Sums of squares for a spin-½ chain of period two with XZ and Z terms

Each cell n ∈ ℤ has two spins ½, with Pauli matrices (Xₙ, Yₙ, Zₙ) and (X′ₙ, Y′ₙ, Z′ₙ), and

H = Σₙ [−X′ₙZₙ₊₁ − XₙZ′ₙ + 0.5 Z′ₙ].

Bound the ground-state energy per cell, e, by writing H as a constant plus squares.

Bounds are rounded outwards (lower ones down, upper ones up), but values after ≈ are rounded to the nearest. Gaps come from the printed numbers.

Term by term, e ≥ −2.5. Anticommuting terms do better: (−X′₁Z₂ − X₁Z′₁)² = 2, which leaves 0.5Z′₁, so e ≥ −0.5 − √2 ≥ −1.915.

A square A†A has a nonnegative mean, and a Pauli string's lies in [−1, 1]. Write ≃ for equality once summed over translates.
A = 10 + 9X₂ − 5X′₁Z₂ has A†A = 206 + 180X₂ − 100X′₁Z₂ ≃ 206 + 180X₁ − 100X′₁Z₂.
B = 10 + 3Z′₁ − 6X₁Z′₁ − 5X′₁Z₂ has B†B = 170 − 36X₁ + 60Z′₁ − 120X₁Z′₁ − 100X′₁Z₂.
The summand of H is then ≃ (1/600) A†A + (1/120) B†B − 44/25, so e ≥ −44/25 ≈ −1.7600.

A better choice:
C = 11 + 6X₂ − 8X′₁Z₂ − 4X₂Z′₂ − 3X₁X′₁Z₂ has C†C = 246 + 48X₁ + 132X₂ − 48Z′₂ − 176X′₁Z₂ − 88X₂Z′₂ − 66X₁X′₁Z₂ ≃ 246 + 180X₁ − 48Z′₁ − 88X₁Z′₁ − 176X′₁Z₂ − 66X₁X′₁Z₂.
D = 11 − 7X₁ + 8Z′₁ − 8X₁Z′₁ − 6X′₁Z₂ + X₁X′₁Z₂ has D†D = 335 − 294X₁ + 288Z′₁ − 288X₁Z′₁ − 146X′₁Z₂ + 106X₁X′₁Z₂.
The summand of H is then ≃ 0.00375 C†C + 0.00233 D†D − 1.70305 + 0.01002 X₁ + 0.00896 Z′₁ + 0.00104 X₁Z′₁ + 0.00018 X′₁Z₂ + 0.00052 X₁X′₁Z₂, so e ≥ −1.72377, after subtracting the sizes of the leftover strings.

Matrix-product states of bond dimension χ give e ≤ −1.702253 (χ = 2) and −1.702288 (χ = 4 to 32). From its unrounded means, the best has ⟨C†C⟩ = 3.5 and ⟨D†D⟩ = 1.78. With their weights these contribute 0.0131 + 0.0041 = 0.0172 to its excess of about 0.0215 over −1.72377, and the leftover strings the rest. The best product state found has −1.500000, which puts the correlation energy at about 0.202288. Gaps to −1.702288 below are fractions of that.

A semidefinite program finds the best squares built from all strings, of limited length, in a window of sites (ordered 1, 1′, 2, …), with leftover terms of H bounded by their size:

most factors | most sites spanned | window | strings | e ≥ | gap | time
1 | 1 | 4 | 13 | −2.119 | 206% | 0.03 s
1 | 1 | 12 | 37 | −2.119 | 206% | 0.03 s
2 | 2 | 4 | 40 | −1.717 | 7.3% | 0.03 s
2 | 2 | 10 | 112 | −1.7062 | 1.9% | 0.06 s
2 | 3 | 6 | 100 | −1.7040 | 0.85% | 0.06 s
3 | 3 | 4 | 112 | −1.717 | 7.3% | 0.04 s
3 | 3 | 6 | 208 | −1.7034 | 0.55% | 0.1 s
2 | 3 | 10 | 184 | −1.7034 | 0.55% | 0.1 s
3 | 3 | 8 | 304 | −1.70242 | 0.065% | 0.3 s
3 | 3 | 12 | 496 | −1.702321 | 0.016% | 0.9 s
3 | 4 | 6 | 397 | −1.7034 | 0.55% | 0.4 s
4 | 4 | 6 | 640 | −1.7034 | 0.55% | 1 s
4 | 4 | 8 | 1024 | −1.70239 | 0.050% | 3 s

So −1.702321 ≤ e ≤ −1.702288. The lower bound comes from the row (3, 3, 12), by a separate certificate that is not printed.

uncertified mean | best row's optimum | trial state
X′ₙZₙ₊₁ | 0.408 | 0.408
XₙZ′ₙ | 0.839 | 0.839
Z′ₙ | −0.910 | −0.910
Xₙ | −0.910 | −0.910
XₙX′ₙZₙ₊₁ | −0.353 | −0.353